Three lower bounds compared for a cosine potential between two walls

(a) A particle on 0 < θ < π, with ψ = 0 at both ends, has H = −d²/dθ² + V with V = −(1/4) cos θ − (1/2) cos 2θ − (1/4) cos 3θ (ħ²/2m = 1). E₀ is its lowest energy. Bound E₀ by a solvable potential, by a factorization and by Temple's inequality.
(b) As in (a), with V = −(1/4) cos θ − (1/2) cos 2θ − (1/2) cos 3θ.

Bounds are rounded outwards (lower ones down, upper ones up), and energy variances are rounded up. Gaps, percentages and ratios of misses come from the rounded numbers as printed.

(a) Writing ψ = f(θ) sin θ turns H into −∇² + V on f, where ∇²f = f″ + 2f′ cot θ, with weight sin²θ, and V gains the constant 1. With c = cos θ ∈ [−1, 1] and the constant 1 included, V = −c³ − c² + c/2 + 3/2.

Without V, level n is n(n + 2). Since
  V = −c³ − c² + c/2 + 3/2 = (1 − c)[(c + 1)² + 1/2] ≥ 0
min–max gives E₀ ≥ 0.

For real W(θ), integrating ‖f′ + Wf‖² by parts gives H = A†A + U, with A = d/dθ + W and U = V + div W − W², where div W = W′ + 2W cot θ. As A†A ≥ 0, E₀ ≥ inf U, and a number lies under U if the difference can be written with no negative term. With W = (bc² + ac) sin θ, U = b²c⁶ + 2abc⁵ + (a² − b²)c⁴ + (−2ab + 5b − 1)c³ + (−a² + 4a − 1)c² + (1/2 − 2b)c + 3/2 − a, and inf U is largest near a = 0.288 and b = 0.221. For W = (7c²/30 + 3c/10) sin θ,
  div W = 7c³/6 + 6c²/5 − 7c/15 − 3/10 and W² = −49c⁶/900 − 7c⁵/50 − 8c⁴/225 + 7c³/50 + 9c²/100
  U = 49c⁶/900 + 7c⁵/50 + 8c⁴/225 + 2c³/75 + 11c²/100 + c/30 + 6/5
  U − 119/100 = (49/900)c⁴(c + 9/7)² + (1/36)(c + 3/5)² + c²(c + 1)(73/900 − 49c/900) + c²/900 ≥ 0
so E₀ ≥ 119/100 = 1.19.

Let E₁ be the next level. Without V, level n is n(n + 2). Since
  V = −c³ − c² + c/2 + 3/2 = (1 − c)[(c + 1)² + 1/2] ≥ 0
min–max gives E₁ ≥ 3. If E₁ ≥ ρ, then (H − E₀)(H − ρ) ≥ 0, so a state of mean energy η < ρ and variance σ² gives Temple's bounds η − σ²/(ρ − η) ≤ E₀ ≤ η.

For f = 1 + c²/6, (H − 1)f = −c⁵/6 − c⁴/6 − 11c³/12 + 5c²/12 + c/2 + 1/6. Averaging over the normalized measure, ⟨cⁿ⁺²⟩/⟨cⁿ⟩ = (n + 1)/(n + 4) and odd moments vanish, so ⟨c²⟩ = 1/4, ⟨c⁴⟩ = 1/8, ⟨c⁶⟩ = 5/64, ⟨c⁸⟩ = 7/128 and ⟨c¹⁰⟩ = 21/512. Then
  ‖f‖² = ⟨c⁴/36 + c²/3 + 1⟩ = 1/288 + 1/12 + 1 = 313/288
  (f, (H − 1)f) = ⟨−c⁷/36 − c⁶/36 − 23c⁵/72 − 7c⁴/72 − 5c³/6 + 4c²/9 + c/2 + 1/6⟩ = −5/2304 − 7/576 + 1/9 + 1/6 = 607/2304
  ‖(H − 1)f‖² = ⟨c¹⁰/36 + c⁹/18 + c⁸/3 + c⁷/6 + 77c⁶/144 − 71c⁵/72 − 115c⁴/144 + c³/9 + 7c²/18 + c/6 + 1/36⟩ = 7/6144 + 7/384 + 385/9216 − 115/1152 + 7/72 + 1/36 = 1591/18432
so η = 1 + (607/2304)/(313/288) = 3111/2504 and σ² = (1591/18432)/(313/288) − (607/2504)² < 0.0207. Thus E₀ ≥ 3111/2504 − 0.0207/(3 − 3111/2504) > 1.2306.

So 1.2306 ≤ E₀ ≤ 1.2425, a gap of 0.53% of the zero-point energy (2.24). Numerically (uncertified) E₀ ≈ 1.24080. On the same scale the lower bounds 0.0000, 1.1900 and 1.2306 miss it by 55%, 2.3% and 0.46%, and the upper by 0.076%. Here Temple's inequality comes 0.0508/0.0102 ≈ 5.0 times closer than the factorization.

(b) With c = cos θ ∈ [−1, 1] and the constant 1 included, V = −2c³ − c² + 5c/4 + 3/2.

Without V, level n is n(n + 2). Since
  V + 1/4 = −2c³ − c² + 5c/4 + 7/4 = (1 − c)[2(c + 3/4)² + 5/8] ≥ 0
min–max gives E₀ ≥ −1/4.

With W = (bc² + ac) sin θ, U = b²c⁶ + 2abc⁵ + (a² − b²)c⁴ + (−2ab + 5b − 2)c³ + (−a² + 4a − 1)c² + (5/4 − 2b)c + 3/2 − a, and inf U is largest near a = 0.404 and b = 0.473. For W = (2c²/5 + 2c/5) sin θ,
  div W = 2c³ + 8c²/5 − 4c/5 − 2/5 and W² = −4c⁶/25 − 8c⁵/25 + 8c³/25 + 4c²/25
  U = 4c⁶/25 + 8c⁵/25 − 8c³/25 + 11c²/25 + 9c/20 + 11/10
  U − 1 = (4/25)c⁴(c + 1)² + (c + 3/8)²[(1 − c)(4c/25 + 9/25) + 379/1600] + (1/64)(c + 39/40)² + 31/25600 ≥ 0
so E₀ ≥ 1.

Without V, level n is n(n + 2). Since
  V + 1/4 = −2c³ − c² + 5c/4 + 7/4 = (1 − c)[2(c + 3/4)² + 5/8] ≥ 0
min–max gives E₁ ≥ 3 − 1/4 = 11/4.

For f = 1 − c/5 + c²/5, (H − 1)f = −2c⁵/5 + c⁴/5 − 31c³/20 + 9c²/20 + 11c/20 + 1/10. Averaging over the normalized measure, ⟨cⁿ⁺²⟩/⟨cⁿ⟩ = (n + 1)/(n + 4) and odd moments vanish, so ⟨c²⟩ = 1/4, ⟨c⁴⟩ = 1/8, ⟨c⁶⟩ = 5/64, ⟨c⁸⟩ = 7/128 and ⟨c¹⁰⟩ = 21/512. Then
  ‖f‖² = ⟨c⁴/25 − 2c³/25 + 11c²/25 − 2c/5 + 1⟩ = 1/200 + 11/100 + 1 = 223/200
  (f, (H − 1)f) = ⟨−2c⁷/25 + 3c⁶/25 − 3c⁵/4 + 3c⁴/5 − 153c³/100 + 9c²/25 + 53c/100 + 1/10⟩ = 3/320 + 3/40 + 9/100 + 1/10 = 439/1600
  ‖(H − 1)f‖² = ⟨4c¹⁰/25 − 4c⁹/25 + 32c⁸/25 − 49c⁷/50 + 857c⁶/400 − 251c⁵/200 − 117c⁴/80 + 37c³/200 + 157c²/400 + 11c/100 + 1/100⟩ = 21/3200 + 7/100 + 857/5120 − 117/640 + 157/1600 + 1/100 = 4333/25600
so η = 1 + (439/1600)/(223/200) = 2223/1784 and σ² = (4333/25600)/(223/200) − (439/1784)² < 0.0913. Thus E₀ ≥ 2223/1784 − 0.0913/(11/4 − 2223/1784) > 1.185.

So 1.185 ≤ E₀ ≤ 1.247, a gap of 2.5% of the zero-point energy (2.48). Numerically (uncertified) E₀ ≈ 1.2327. On the same scale the lower bounds −0.250, 1.000 and 1.185 miss it by 60%, 9.4% and 1.9%, and the upper by 0.58%. Here Temple's inequality comes 0.2327/0.0477 ≈ 4.9 times closer than the factorization.